Casimir inequalities for the spin-1 Heisenberg dimer–plaquette chain

Each cell n ∈ ℤ has spins aₙ, bₙ, cₙ and dₙ of length 1 (ħ = 1), and

H = Σₙ [2 (aₙ·bₙ + aₙ·cₙ + bₙ·dₙ + cₙ·dₙ) + 3 bₙ·cₙ + 4 dₙ·aₙ₊₁].

Bound the ground-state energy per cell, e, in exact rationals by adding angular momenta.

Bounds and percentage ranges are rounded outwards (lower ends down, upper ends up). The gap and percentages come from the printed bounds.

Averaged over n, let x = ⟨aₙ·bₙ + aₙ·cₙ + bₙ·dₙ + cₙ·dₙ⟩/4, y = ⟨bₙ·cₙ⟩ and z = ⟨dₙ·aₙ₊₁⟩, so that e = 8x + 3y + 4z. A block here is two groups of spins, with one coupling inside each and one between them. The pairs in a group of total length A add up to [A(A + 1) − Σs(s + 1)]/2, and groups of lengths A ≥ B have a scalar product in [−B(A + 1), AB]. A block's lowest level, averaged over its images under the lattice's symmetries, is a linear inequality on the means, and a linear program combines these.

Single bonds give x ≥ −2, y ≥ −2 and z ≥ −2, so e ≥ −16 − 6 − 8 = −30.

Blocks of three spins:
- (a₁ + b₁ + c₁)² ≥ 0 puts its three pairs' sum at or above (0 − 3×2)/2, so 2x + y ≥ −3 (the last optimum had −6).
- With b₁ + c₁ of length 0, 1 or 2, 2 a₁·(b₁ + c₁) + b₁·c₁ is at least 0 − 2 = −2, −4 − 1 = −5 or −6 + 1 = −5, so 4x + y ≥ −5 (was −10).
Then e = 2(2x + y) + (4x + y) + 4z ≥ −6 − 5 − 8 = −19. An optimal point is x = −1, y = −1, z = −2.

Blocks of four spins:
- With b₁ + c₁ of length 0, 1 or 2, 2 (a₁ + d₁)·(b₁ + c₁) + 3 b₁·c₁ is at least 0 − 6 = −6, −6 − 3 = −9 or −12 + 3 = −9, so 8x + 3y ≥ −9 (was −11).
Then e = (8x + 3y) + 4z ≥ −9 − 8 = −17. An optimal point is x = −3/4, y = −1, z = −2. Such blocks of five or six gain nothing in x, y and z alone.

Bring in the uncoupled p = ⟨bₙ·aₙ₊₁ + cₙ·aₙ₊₁ + dₙ·bₙ₊₁ + dₙ·cₙ₊₁⟩/4, which must cancel in the end:
- With b₁ + c₁ + a₂ of length 0, 1, 2 or 3, 2 d₁·(b₁ + c₁ + a₂) + b₁·c₁ + b₁·a₂ + c₁·a₂ is at least 0 − 3 = −3, −4 − 2 = −6, −6 + 0 = −6 or −8 + 3 = −5, so 4x + y + 2z + 2p ≥ −6.
- With b₁ + c₁ + a₂ of length 0, 1, 2 or 3, 3 d₁·(b₁ + c₁ + a₂) + b₁·c₁ + b₁·a₂ + c₁·a₂ is at least 0 − 3 = −3, −6 − 2 = −8, −9 + 0 = −9 or −12 + 3 = −9, so 6x + y + 3z + 2p ≥ −9.
- With b₁ + c₁ of length 0, 1 or 2, −a₂·(b₁ + c₁) + b₁·c₁ is at least 0 − 2 = −2, −1 − 1 = −2 or −2 + 1 = −1, so y − 2p ≥ −2.
Then e = (1/2)(4x + y + 2z + 2p) + (6x + y + 3z + 2p) + (3/2)(y − 2p) ≥ −3 − 9 − 3 = −15. An optimal point is x = −3/4, y = −1, z = −3/2, p = 1/2.

All two-group blocks of up to six among seven consecutive spins (ordered a₁, b₁, c₁, d₁, a₂, …), with 11 unknowns, stay at −15. The uncoupled p was picked with hindsight, by trying subsets of the means in this program's certificate.

From above, take products of blocks in which two groups at full length are coupled to their least total spin. The projection theorem gives the moments, and a bond between blocks has their product. Periods of 1 and 2 cells were searched.
- Single spins, repeated every two cells: point a₁, d₁, b₂, c₂ up and b₁, c₁, a₂, d₂ down. Then x = −1, y = 1 and z = −1, so e ≤ −9.
- Pairs, repeated every cell: couple b₁ with c₁ to a singlet, so that ⟨b₁·c₁⟩ = −2; likewise d₁ with a₂. Then x = 0, y = −2 and z = −2, so e ≤ −14.
- Up to five spins: nothing lower was found.

Numerically, locally translation-invariant density matrices on 7 spins certify e ≥ −14.660 (0.3 s for the best cluster tried), and a matrix-product state of bond dimension 32 certifies e ≤ −14.401 (1 s). The gap between the rational bounds −15 and −14 is 1.00, about 6.9% of |e| ≈ 14.401. By the numerical bounds, the rational lower bound's own error is 34 to 60% of that gap.

The matrix-product state has x = −0.636, y = −1.000, z = −1.578 and p = 0.404 (uncertified). Its excess over −15, which includes its own error, is the sum of each inequality's slack times its multiplier:

inequality | slack | multiplier | product
4x + y + 2z + 2p ≥ −6 | 0.108 | 1/2 | 0.054
6x + y + 3z + 2p ≥ −9 | 0.258 | 1 | 0.258
y − 2p ≥ −2 | 0.192 | 3/2 | 0.288

These products, from the rounded means, add up to 0.600.